Bending He₂H⁴⁺

In shape I: Nuclei 1–3, of charges 2, 2, 1, are fixed in the xy plane with R₁₂ = 1.6, R₂₃ = 2.4 and an angle of 60° at 2, which the x axis bisects. The angle opens to 90° in II, 120° in III, 150° in IV and 170° in V. An electron in ℝ³ has H = −½Δ − Σ Zᵢ/rᵢ in atomic units, Zᵢ being the 3 charges and rᵢ its distances to them. How do I, II, III, IV and V rank by the ground energy E, and by E + U with the nuclear repulsion U?

Bounds are rounded outwards (lower ones down, upper ones up). Differences and the percentage come from the printed bounds.

First, each one's point group, its repulsion, and the upper bound from an atomic orbital exp(−Zᵢrᵢ) on the best site:
I (Cs): U = 4/1.6 + 2/√4.48 + 2/2.4 is in [4.27824, 4.27825]. Site 1 feels the potential 2/1.6 + 1/2.12 ≈ 1.72, and gives E ≤ −3.71.
II (Cs): U = 4/1.6 + 2/2.4 + 2/√8.32 is in [4.02670, 4.02671]. Site 2 feels the potential 2/1.6 + 1/2.4 ≈ 1.67, and gives E ≤ −3.65.
III (Cs): U = 4/1.6 + 2/2.4 + 2/√12.16 is in [3.90687, 3.90688]. Site 2 is as in II.
IV (Cs): U = 4/1.6 + 2/2.4 + 2/3.869247 is in [3.85022, 3.85023]. Site 2 is as in II.
V (Cs): U = 4/1.6 + 2/2.4 + 2/3.985389 is in [3.83516, 3.83517]. Site 2 is as in II.

By Lieb's monotonicity theorem, E can't fall if none of the 3 distances shrinks.
E(I) ≤ E(II): going from one to the other stretches R₁₃ from 2.12 to 2.88.
E(II) ≤ E(III): going from one to the other stretches R₁₃ from 2.88 to 3.49.
E(III) ≤ E(IV): going from one to the other stretches R₁₃ from 3.49 to 3.87.
E(IV) ≤ E(V): going from one to the other stretches R₁₃ from 3.87 to 3.99.

Write E = −k²/2. Relative to −½Δ + k²/2, each k/rᵢ has the eigenvalue 1/n on the nth shell of Sturmians (hydrogen orbitals with exponent k) about its site. Raising these to 1/(N+1) past shell N can only strengthen the attraction, and dropping them only weaken it, so finite matrices enclose E (Birman–Schwinger). The table has these enclosures, and how many of the 10 pairs they order.
N | I | II | III | IV | V | by E | by E+U | time
2 | [−4.73, −3.04] | [−4.73, −3.00] | [−4.73, −2.99] | [−4.73, −2.98] | [−4.73, −2.98] | 0 | 0 | 0.1 s
4 | [−4.13, −3.78] | [−4.08, −3.64] | [−4.07, −3.57] | [−4.06, −3.54] | [−4.06, −3.54] | 0 | 0 | 0.1 s
6 | [−4.05, −3.92] | [−3.98, −3.84] | [−3.95, −3.79] | [−3.94, −3.76] | [−3.94, −3.75] | 0 | 4 | 0.3 s
8 | [−4.018, −3.960] | [−3.951, −3.884] | [−3.919, −3.844] | [−3.903, −3.824] | [−3.899, −3.818] | 4 | 7 | 0.8 s
12 | [−4.004, −3.983] | [−3.934, −3.909] | [−3.900, −3.872] | [−3.883, −3.854] | [−3.879, −3.849] | 7 | 9 | 6.2 s

N = 12 leaves open IV/V in E + U. The ground state is invariant under its point group, and the same shells give a floor ρ under the second invariant level. So an invariant Gaussian trial function with variance σ² has Temple's E ≥ ⟨H⟩ − σ²/(ρ − ⟨H⟩).
IV: 246 functions (5.5 s) give E ≤ ⟨H⟩ ≤ −3.872076 and σ² ≤ 0.000271; with ρ = −3.17, E(IV) ≥ −3.872076 − 0.000271/0.702076 ≥ −3.87247.
V: 246 functions (4.7 s) give E ≤ ⟨H⟩ ≤ −3.867342 and σ² ≤ 0.000289; with ρ = −3.17, E(V) ≥ −3.867342 − 0.000289/0.697342 ≥ −3.86776.

With the best bounds above, the differences in E are II − I in [0.049, 0.095], III − II in [0.009, 0.062], IV − III in [0.000, 0.028] (0 by Lieb) and V − IV in [0.00431, 0.00513]. So I < II < III ≤ IV < V. The widest enclosure is 24% of the least difference between I and V, 0.11524. The differences in E + U are IV − V in [0.00992, 0.01076], III − IV in [0.028, 0.057], II − III in [0.057, 0.111] and I − II in [0.156, 0.203]. So V < IV < III < II < I.